Casimir bounds for Cr₉ as a ring of 8 with one edge capped

All 9 sites are Cr³⁺ (s = 3/2). H = Σ J Sᵢ·Sⱼ over 10 bonds (model values, cm⁻¹):
J = 20 on 1–8, 2–3
J = 12 on 1–2, 3–4, 4–5, 5–6, 6–7, 7–8
J = 10 on 1–9, 2–9
Bound E₀, the lowest of its 262,144 energies, by splitting H into solvable pieces.

Bounds are rounded outwards (lower ones down, upper ones up). Gaps, the slack and its shares come from the printed numbers.

If H is a sum of pieces, E₀ is at least the sum of their lowest eigenvalues. S(A) sums the spins on the sites A, so S(A)² = Σ s(s+1) + 2Σ Sᵢ·Sⱼ. Two such spins of sizes a and b, coupled to c (written a ⊗ b → c), have S(A)·S(B) = [c(c+1) − a(a+1) − b(b+1)]/2. Images are under (1 2)(3 8)(4 7)(5 6).

Minimizing each bond, E₀ ≥ −6×12×(3/2)×(3/2 + 1) − 2×20×(3/2)×(3/2 + 1) − 2×10×(3/2)×(3/2 + 1) = −495. That would need S₁·S(2,8,9) = −3×3.75 = −11.25, below its minimum −8.25.

A star is a site with some of its neighbours. A linear program shares the couplings among stars:
  6 S₁·S(2,8,9) ≥ −6×(3/2)×(9/2 + 1) = −49.5; likewise S₂·S(1,3,9)
  4 S₁·S(8,9) ≥ −4×(3/2)×(3 + 1) = −24; likewise S₂·S(3,9)
  6 S₃·S(2,4) ≥ −6×(3/2)×(3 + 1) = −36; likewise S₈·S(1,7)
  6 S₄·S(3,5) ≥ −6×(3/2)×(3 + 1) = −36; likewise S₇·S(6,8)
  6 S₅·S(4,6) ≥ −6×(3/2)×(3 + 1) = −36; likewise S₆·S(5,7)
  4 S₁·S₈ ≥ −4×(3/2)×(3/2 + 1) = −15; likewise S₂·S₃
Pairs in several pieces get their full J: 2×6 = 12 on 1–2, 3–4, 4–5, 5–6; 2×6 + 2×4 = 20 on 1–8; 6 + 4 = 10 on 1–9 (and pairs equivalent by symmetry). So E₀ ≥ −2×49.5 − 2×24 − 2×36 − 2×36 − 2×36 − 2×15 = −393. No weights do better: ⟨Sᵢ·Sⱼ⟩ = −2.25 on 1–2, 1–9, 2–9, 3–4, 5–6, 7–8; −3.75 on 1–8, 2–3, 4–5, 6–7 obeys all such inequalities at this energy. But it makes S(1,2,9)² = 11.25 + 2×(−3×2.25) = −2.25, below its minimum 0.75.

Adding triangles:
  S₁·S(2,8) ≥ −(3/2)×(3 + 1) = −6; likewise S₂·S(1,3)
  5 S(1,2,9)² ≥ 5×(1/2)×(3/2) = 3.75
  12 S₃·S(2,4) ≥ −12×(3/2)×(3 + 1) = −72; likewise S₈·S(1,7)
  6 S₅·S(4,6) ≥ −6×(3/2)×(3 + 1) = −36; likewise S₆·S(5,7)
  7 S₁·S₈ ≥ −7×(3/2)×(3/2 + 1) = −26.25; likewise S₂·S₃
  6 S₄·S₅ ≥ −6×(3/2)×(3/2 + 1) = −22.5; likewise S₆·S₇
Pairs in several pieces get their full J: 10 + 2×1 = 12 on 1–2; 12 + 7 + 1 = 20 on 1–8; 2×6 = 12 on 4–5, 5–6 (and pairs equivalent by symmetry). Subtract the squares' s(s+1) terms, 15×3.75 = 56.25. So E₀ ≥ −2×6 + 3.75 − 2×72 − 2×36 − 2×26.25 − 2×22.5 − 56.25 = −378.

S(A)², S(B)² and S(A)·S(B) commute, so mixed pieces are solvable too, bonded or not:
  6 S₁·S(2,8,9) + 1.2 S(2,8,9)² is least at 3/2 ⊗ 7/2 → 2: 6×(−6.75) + 1.2×15.75 = −21.6 [2 images]
  −2.4 S₃·S(1,9) + 0.8 S(1,9)² is least at 3/2 ⊗ 2 → 7/2: −2.4×3 + 0.8×6 = −2.4 [2 images]
  12 S₃·S(2,4) ≥ −12×(3/2)×(3 + 1) = −72; likewise S₈·S(1,7)
  6 S₅·S(4,6) ≥ −6×(3/2)×(3 + 1) = −36; likewise S₆·S(5,7)
  2 S₁·S₈ ≥ −2×(3/2)×(3/2 + 1) = −7.5; likewise S₂·S₃
  6 S₄·S₅ ≥ −6×(3/2)×(3/2 + 1) = −22.5; likewise S₆·S₇
Pairs in several pieces get their full J: 2×6 = 12 on 1–2, 4–5, 5–6; 2.4 − 2.4 = 0 on 1–3, 3–9; 12 + 6 + 2 = 20 on 1–8; 6 + 2.4 + 1.6 = 10 on 1–9 (and pairs equivalent by symmetry). Subtract the squares' s(s+1) terms, 10.4×3.75 = 39. So E₀ ≥ −2×21.6 − 2×2.4 − 2×72 − 2×36 − 2×7.5 − 2×22.5 − 39 = −363.

Any state's mean energy bounds E₀ from above. A collinear state with 2, 4, 6, 8 down frustrates 1–9 and gives −2×45 − 6×27 − 22.5 + 22.5 = −252. In a coupled state Sᵢ acts as gᵢS(A) (projection theorem), with g = 1 at first. Joining A to B adds the energy K times the product S(A)·S(B), where K = Σ J gᵢgⱼ over the bonds between them:
  Align S(2,4) to 3: g = 1/2.
  Align S(5,7) to 3: g = 1/2.
  S(5,7) with S₆, 3 ⊗ 3/2 → 3/2: product (3.75 − 12 − 3.75)/2 = −6, K = 2×12×(1/2) = 12, energy −72; g scales by (12 − 6)/3.75 = 8/5 and −3/5.
  S₁ with S(5,6,7), 3/2 ⊗ 3/2 → 3: product (12 − 3.75 − 3.75)/2 = 2.25, K = 0, energy 0; g scales by 1/2 and 1/2.
  S(1,5,6,7) with S₈, 3 ⊗ 3/2 → 3/2: product (3.75 − 12 − 3.75)/2 = −6, K = 20×(1/2) + 12×(2/5) = 14.8, energy −88.8; g scales by (12 − 6)/3.75 = 8/5 and −3/5.
  S(2,4) with S₃, 3 ⊗ 3/2 → 3/2: product (3.75 − 12 − 3.75)/2 = −6, K = 20×(1/2) + 12×(1/2) = 16, energy −96; g scales by (12 − 6)/3.75 = 8/5 and −3/5.
  S(1,5,6,7,8) with S(2,3,4), 3/2 ⊗ 3/2 → 1: product (2 − 3.75 − 3.75)/2 = −2.75, K = 12×(4/5)×(4/5) + 12×(16/25)×(4/5) = 13.824, energy −38.016; g scales by 1/2 and 1/2.
  S(1…8) with S₉, 1 ⊗ 3/2 → 1/2: product (0.75 − 2 − 3.75)/2 = −2.5, K = 2×10×(2/5) = 8, energy −20.
So E₀ ≤ −72 − 88.8 − 96 − 38.016 − 20 = −314.816, with S = 1/2.

method | certified E₀ | relative gap to −333.87
10 bonds | ≥ −495.00 | 48%
+ 15 stars | ≥ −393.00 | 18%
+ 1 triangle | ≥ −378.00 | 13%
12 pieces as above | ≥ −363.00 | 8.7%
best mixed pieces found (0.4 s) | ≥ −360.57 | 8.0%
SDP, ⟨O†O⟩ ≥ 0 for O linear in the spins (20 moments, <0.1 s) | ≥ −433.38 | 30%
SDP, O quadratic (366 moments, 0.2 s) | ≥ −337.61 | 1.1%
collinear | ≤ −252.00 | 25%
coupled | ≤ −314.81 | 5.7%
matrix-product state (80 multiplets kept, S = 1/2, 0.8 s) | ≤ −333.87 | 0

Uncertified ⟨Sᵢ·Sⱼ⟩, averaged over images, in the matrix-product state (coupled state in brackets): −1.24 (−1.76) on 1–2, −3.06 (−3.00) on 1–8, −1.48 (−1.00) on 1–9, −2.68 (−2.70) on 3–4, −2.86 (−2.20) on 4–5, −2.84 (−3.00) on 5–6. The last split's slack, −333.87 + 363 = 29.13, divides among its pieces by how far their means in that state (from unrounded correlations) exceed their minima:
piece | mean | minimum | share with images
6 S₄·S₅ | −17.14 | −22.5 | 37%
12 S₃·S(2,4) | −68.9 | −72 | 21%
6 S₅·S(4,6) | −34.2 | −36 | 12%
6 S₁·S(2,8,9) + 1.2 S(2,8,9)² | −20.0 | −21.6 | 11%
2 S₁·S₈ | −6.1 | −7.5 | 10%
−2.4 S₃·S(1,9) + 0.8 S(1,9)² | −1.13 | −2.4 | 9%